Ground-state bootstrap of three planar rotors with nematic coupling

The angles φⱼ have period 2π, and nⱼ = −i ∂/∂φⱼ has no cut-off. H = 0.5n₁² + n₂² + n₃² + V, with
  V = −cos 2φ₁ − cos 2φ₂ − cos 2φ₃ − 0.5 cos(2φ₁ − 2φ₃) − 0.5 cos(2φ₁ − 2φ₂) − 0.5 cos(2φ₂ − 2φ₃).
Bound the ground energy E₀ on both sides.

Bounds are rounded outwards (lower ones down, upper ones up). Gaps and growth factors come from the printed numbers.

The ground state is invariant under φ₃ → φ₃ + π, φ₂ → φ₂ + π, φ₁ → φ₁ + π, (φ₁, φ₂, φ₃) → (−φ₁, −φ₂, −φ₃) and (φ₂, φ₃) → (φ₃, φ₂). For an angle θ, write i[H, θ] = 2κm with [θ, m] = i, and V′ = i[m, V]. The stationarity of m sin tθ is the recursion 2κt⟨m cos tθ m⟩ = ⟨V′ sin tθ⟩ − ½κt³⟨cos tθ⟩. For instance, at t = 1:
  θ = 2φ₁: κ = 2, m = 0.5n₁, V′ = sin 2φ₁ + 0.5 sin(2φ₁ − 2φ₃) + 0.5 sin(2φ₁ − 2φ₂)
    ⟨m cos θ m⟩ = (2 − 4⟨cos 2φ₁⟩ + ⟨cos 2φ₂⟩ + ⟨cos 2φ₃⟩ − 2⟨cos 4φ₁⟩ − ⟨cos(4φ₁ − 2φ₃)⟩ − ⟨cos(4φ₁ − 2φ₂)⟩)/16
  θ = 2φ₁ − 2φ₃: κ = 6, m = (n₁ − 2n₃)/6, V′ = (2 sin 2φ₁ − 4 sin 2φ₃ + 3 sin(2φ₁ − 2φ₃) + sin(2φ₁ − 2φ₂) + 2 sin(2φ₂ − 2φ₃))/6
    ⟨m cos θ m⟩ = (3 + 4⟨cos 2φ₁⟩ + 2⟨cos 2φ₃⟩ − 36⟨cos(2φ₁ − 2φ₃)⟩ + 2⟨cos(2φ₁ − 2φ₂)⟩ + ⟨cos(2φ₂ − 2φ₃)⟩ − 2⟨cos(4φ₁ − 2φ₃)⟩ − 4⟨cos(2φ₁ − 4φ₃)⟩ − 3⟨cos(4φ₁ − 4φ₃)⟩ − ⟨cos(4φ₁ − 2φ₂ − 2φ₃)⟩ − 2⟨cos(2φ₁ + 2φ₂ − 4φ₃)⟩)/144

For a real periodic F, H is the local energy ε = (H exp F)/exp F plus a positive form in the operators ∂ⱼ − ∂ⱼF. Take
  F = 0.39 cos 2φ₁ + 0.23 cos 2φ₂ + 0.23 cos 2φ₃ + 0.06 cos(2φ₁ − 2φ₃) + 0.06 cos(2φ₁ − 2φ₂) + 0.05 cos(2φ₂ − 2φ₃)
  ∂₁F = −0.78 sin 2φ₁ − 0.12 sin(2φ₁ − 2φ₃) − 0.12 sin(2φ₁ − 2φ₂)
  ∂₂F = −0.46 sin 2φ₂ + 0.12 sin(2φ₁ − 2φ₂) − 0.1 sin(2φ₂ − 2φ₃)
  ∂₃F = −0.46 sin 2φ₃ + 0.12 sin(2φ₁ − 2φ₃) + 0.1 sin(2φ₂ − 2φ₃)
  ε = −0.3953 − 0.3304 cos 2φ₁ − 0.1728 cos 2φ₂ − 0.1728 cos 2φ₃ + 0.1521 cos 4φ₁ − 0.152 cos(2φ₁ − 2φ₃) − 0.152 cos(2φ₁ − 2φ₂) + 0.1058 cos 4φ₂ − 0.1072 cos(2φ₂ − 2φ₃) + 0.1058 cos 4φ₃ + 0.0468 cos(4φ₁ − 2φ₃) + 0.0468 cos(4φ₁ − 2φ₂) + 0.0552 cos(2φ₁ − 4φ₃) + 0.0552 cos(2φ₁ − 4φ₂) + 0.046 cos(4φ₂ − 2φ₃) + 0.046 cos(2φ₂ − 4φ₃) + 0.0108 cos(4φ₁ − 4φ₃) + 0.0072 cos(4φ₁ − 2φ₂ − 2φ₃) + 0.0108 cos(4φ₁ − 4φ₂) + 0.012 cos(2φ₁ + 2φ₂ − 4φ₃) + 0.012 cos(2φ₁ − 4φ₂ + 2φ₃) + 0.01 cos(4φ₂ − 4φ₃)
A sum of squares proves ε ≥ −1.17, so E₀ ≥ −1.17.

At level L, an operator O combines products of up to L of V's exponentials, and of up to L − 1 with one nⱼ. Every state has ⟨O†O⟩ ≥ 0, and the ground state is stationary and has ⟨O†[H, O]⟩ ≥ 0 too. The least and greatest ⟨H⟩ that they allow bound E₀, by exactly checked semidefinite duals. The gap is from the lower bound to the best trial energy, relative to the energy gained from V, −E₀ ≈ 0.676.

L | operators | lower, from ⟨O†O⟩ alone | lower | upper | gap | seconds
1 | 16 | −1.134 | −0.796 | none | 0.18 | 0.2
2 | 94 | −0.697 | −0.67648 | 0.914 | 4.9×10⁻⁴ | 7

Trial states give E₀ ≤ −0.636 (a product state) and E₀ ≤ −0.67615 (all |nⱼ| ≤ 9). The bootstrap's upper bound can't pass about −0.25, the ground energy with n shifted by (0.5, 0.5, 0.5), whose commutators are the same. With constraints left out at level 2:

restriction | lower | distance from the best trial energy grows by
no exponential multiplies an nⱼ | −0.695 | ×57
only multiples of one term's angle | −0.6788 | ×8.0
⟨O†[H, O]⟩ ≥ 0 only at level 1, stationarity kept | −0.692 | ×48
no new operator uses 2φ₁ | −0.708 | ×97
no new operator uses 2φ₂ or 2φ₃ | −0.704 | ×84

The constraints bound other means too. The last two columns are uncertified.

mean of | certified at level 2, with ⟨H⟩ ≤ the trial energy | an optimum of ⟨O†O⟩ ≥ 0 at level 1 | product state
cos(2φ₁ − 2φ₂) | [0.2082, 0.2147] | 0.34 | 0.16
cos(2φ₂ − 2φ₃) | [0.1488, 0.1543] | 0.28 | 0.10
cos 2φ₁ | [0.485, 0.499] | 0.59 | 0.50
cos 2φ₂ | [0.3115, 0.3182] | 0.46 | 0.32
n₁² | [0.553, 0.589] | 0.55 | 0.57
n₁n₂ | [−0.0341, −0.0319] | −0.043 | 0 within 10⁻⁴
n₃² | [0.2194, 0.2285] | 0.28 | 0.21

Second-order perturbation theory gives −0.557, which is provably too high.